Contact forces on a line: energy bounds for AABBC with masses 4 : 6 : 1

Particles on a continuous line, at zero total momentum, have H = Σpᵢ²/2mᵢ − Σgᵢⱼ δ(xᵢ − xⱼ), with ħ = 1, masses m_A = 4, m_B = 6 and m_C = 1, and couplings g_AA = 1, g_AB = 3, g_AC = 2, g_BB = 2 and g_BC = 2. Like particles are bosons. Bound the bottom E of the spectrum of AABBC, and test its stability.

Bounds given as decimals are rounded outwards (lower ones down, upper ones up), and decimal values of ε down. Percentages come from the printed numbers.

Pairs. If the kinetic energy is shared out as Σaᵢⱼpᵢⱼ², with pᵢⱼ conjugate to xᵢ − xⱼ, each attractive pair contributes at least −g²/4a. With μ the reduced mass, the naive a = 1/(8μ) drops the pairs' overall motion, and Hall and Post's a = (mᵢ + mⱼ)/(2μΣm) does not. Their optimized version also mixes spectators' momenta into each pᵢⱼ (particles are numbered alphabetically). Percentages are gaps to the best upper bound, relative to its size.
The attractive pairs AA, AB, AC, BB and BC get a = (1/16, 5/96, 5/32, 1/24, 7/48) and E ≥ −4 + 4 × (−216/5) + 2 × (−32/5) − 24 + 2 × (−48/7) = −7956/35 (128%), or a = (2/21, 25/252, 25/168, 2/21, 7/36) and E ≥ −21/8 + 4 × (−567/25) + 2 × (−168/25) − 21/2 + 2 × (−36/7) ≥ −127.58 (28%). With p₁₂ = (p₁ − p₂)/2, p₁₃ = (p₁ − p₃)/2 − (1/7)p₂ − (1/14)p₄ − (3/35)p₅, p₁₅ = (p₁ − p₅)/2 + (11/32)p₂ + (103/288)(p₃ + p₄), p₃₄ = (p₃ − p₄)/2 and p₃₅ = (p₃ − p₅)/2 + (109/276)(p₁ + p₂) + (9/23)p₄, the shares can be a = (0.046585, 0.11831, 0.16034, 0.075950, 0.16039), rounded down, and E ≥ −119.55 (20%).

Orderings. Cut space into the orderings of the particles, and split each contact's g into shares y and y′ for the two orderings that meet there. In one ordering, give the particles numbers u that step up by y from left to right. Completing the squares |∂ᵢΨ + 2mᵢuᵢΨ|², with Σmu shifted to 0, absorbs those shares and leaves the energy ε = −2[Σmu² − (Σmu)²/Σm], so E ≥ min ε. One choice is y = g/2. Another is Barta's, 2mᵢuᵢ = −∂ᵢ ln ψ for ψ = exp(−Σκᵢⱼ|xᵢ − xⱼ|) with κ = μg, and then ε is ψ's local energy. Mirror images are counted together.
Here κ = 2 (AA), 36/5 (AB), 8/5 (AC), 6 (BB) and 12/7 (BC).
ordering | ε for y = g/2 | 2mu from ψ | its ε
AABBC | −466/7 | −18, −14, 234/35, 654/35, 232/35 | −119.80
AABCB | −2098/21 | −18, −14, 234/35, 16/5, 774/35 | −114.60
AACBB | −1678/21 | −18, −14, −8/35, 354/35, 774/35 | −114.31
ABABC | −2728/21 | −18, −54/7, 2/5, 654/35, 232/35 | −96.55
ABACB | −3001/21 | −18, −54/7, 2/5, 16/5, 774/35 | −91.36
ABBAC | −610/7 | −18, −54/7, 30/7, 74/5, 232/35 | −96.34
ABBCA | −274/3 | −18, −54/7, 30/7, 24/7, 18 | −4575/49
ABCAB | −1009/7 | −18, −54/7, 0, 18/5, 774/35 | −87.84
ABCBA | −124 | −18, −54/7, 0, 54/7, 18 | −4455/49
ACABB | −802/7 | −18, −24/7, −54/5, 354/35, 774/35 | −110.24
ACBAB | −970/7 | −18, −24/7, −30/7, 18/5, 774/35 | −90.29
BAABC | −1867/21 | −774/35, −18/5, 2/5, 654/35, 232/35 | −93.46
BAACB | −2098/21 | −774/35, −18/5, 2/5, 16/5, 774/35 | −88.27
BABAC | −2806/21 | −774/35, −18/5, 30/7, 74/5, 232/35 | −93.26
BACAB | −166 | −774/35, −18/5, 0, 18/5, 774/35 | −84.75
BBAAC | −1438/21 | −774/35, −354/35, 54/5, 74/5, 232/35 | −113.21
Halving is limited by BACAB, where u = (0, 3/2, 5/2, 7/2, 5) and E ≥ −2[857/4 − (105/2)²/21] = −166 (66%). Barta's choice is limited by AABBC, and gives E ≥ −119.80 (20%).

Best shares. Maximizing min ε, with y + y′ ≥ g at each contact, is a convex problem, whose solution is rounded here. The last column compares its multipliers with the orderings' probabilities in the best one-term trial state, each rounded so that they add up to 1.
ordering | y | ε | probability
AABBC | 0.5, 2.013, 1, 1.614 | −100.03 | 0.115 / 0.105
AABCB | 0.5, 1.962, 1.049, 0.386 | −100.05 | 0.032 / 0.031
AACBB | 0.5, 1.411, 0.951, 1 | −100.06 | 0.027 / 0.025
ABABC | 1.48, 0.987, 1.395, 1.619 | −100.06 | 0.122 / 0.120
ABACB | 1.445, 1.038, 1.351, 0.381 | −100.05 | 0.034 / 0.035
ABBAC | 1.635, 1, 1.605, 1.298 | −100.05 | 0.142 / 0.143
ABBCA | 1.709, 1, 1.284, 0.702 | −100.05 | 0.049 / 0.051
ABCAB | 1.525, 0.741, 0.649, 1.374 | −100.01 | 0.032 / 0.032
ABCBA | 1.626, 0.716, 0.716, 1.626 | −100.07 | 0.020 / 0.020
ACABB | 0.521, 0.589, 1.884, 1 | −100.01 | 0.037 / 0.036
ACBAB | 0.591, 1.259, 1.116, 1.291 | −100.04 | 0.040 / 0.042
BAABC | 1.52, 0.5, 1.568, 1.58 | −100.06 | 0.095 / 0.099
BAACB | 1.555, 0.5, 1.478, 0.42 | −100.07 | 0.026 / 0.029
BABAC | 1.365, 1.022, 1.432, 1.409 | −100.06 | 0.113 / 0.117
BACAB | 1.475, 0.522, 0.522, 1.475 | −100.08 | 0.012 / 0.013
BBAAC | 1, 1.978, 0.5, 1.479 | −100.03 | 0.104 / 0.102
So E ≥ −100.08, and with six decimals in y, E ≥ −100.05 (0.17%, 0.1 s).

Upper bounds. The state exp(−Σ c × gap between neighbours) is continuous if each rate c depends only on the two groups that the gap separates, and an ordering then has weight Π1/c, as does its mirror image.
Barta's ψ has c = 18 (A|ABBC), 774/35 (B|AABC), 232/35 (C|AABB), 32 (AA|BBC), 180/7 (AB|ABC), 150/7 (AC|ABB), 1128/35 (BB|AAC) and 886/35 (BC|AAB), and the weighted mean of its unrounded ε gives E ≤ −99.59. Rates (18, 22, 6.4, 31, 27, 21, 31, 25) give −99.64, and a sum of six such terms gives −99.88 (12 s).

Result. The same method bounds the fragments, whose energies are the break-up thresholds. For the whole cluster, −100.05 ≤ E ≤ −99.88. The thresholds obey E(AABB) ≥ −78.32, E(ABBC) ≥ −49.62, E(AABC) ≥ −39.17 and E(ABB) + E(AC) ≥ −38.33, and the rest are no lower than the last, so AABBC is stable by at least 21.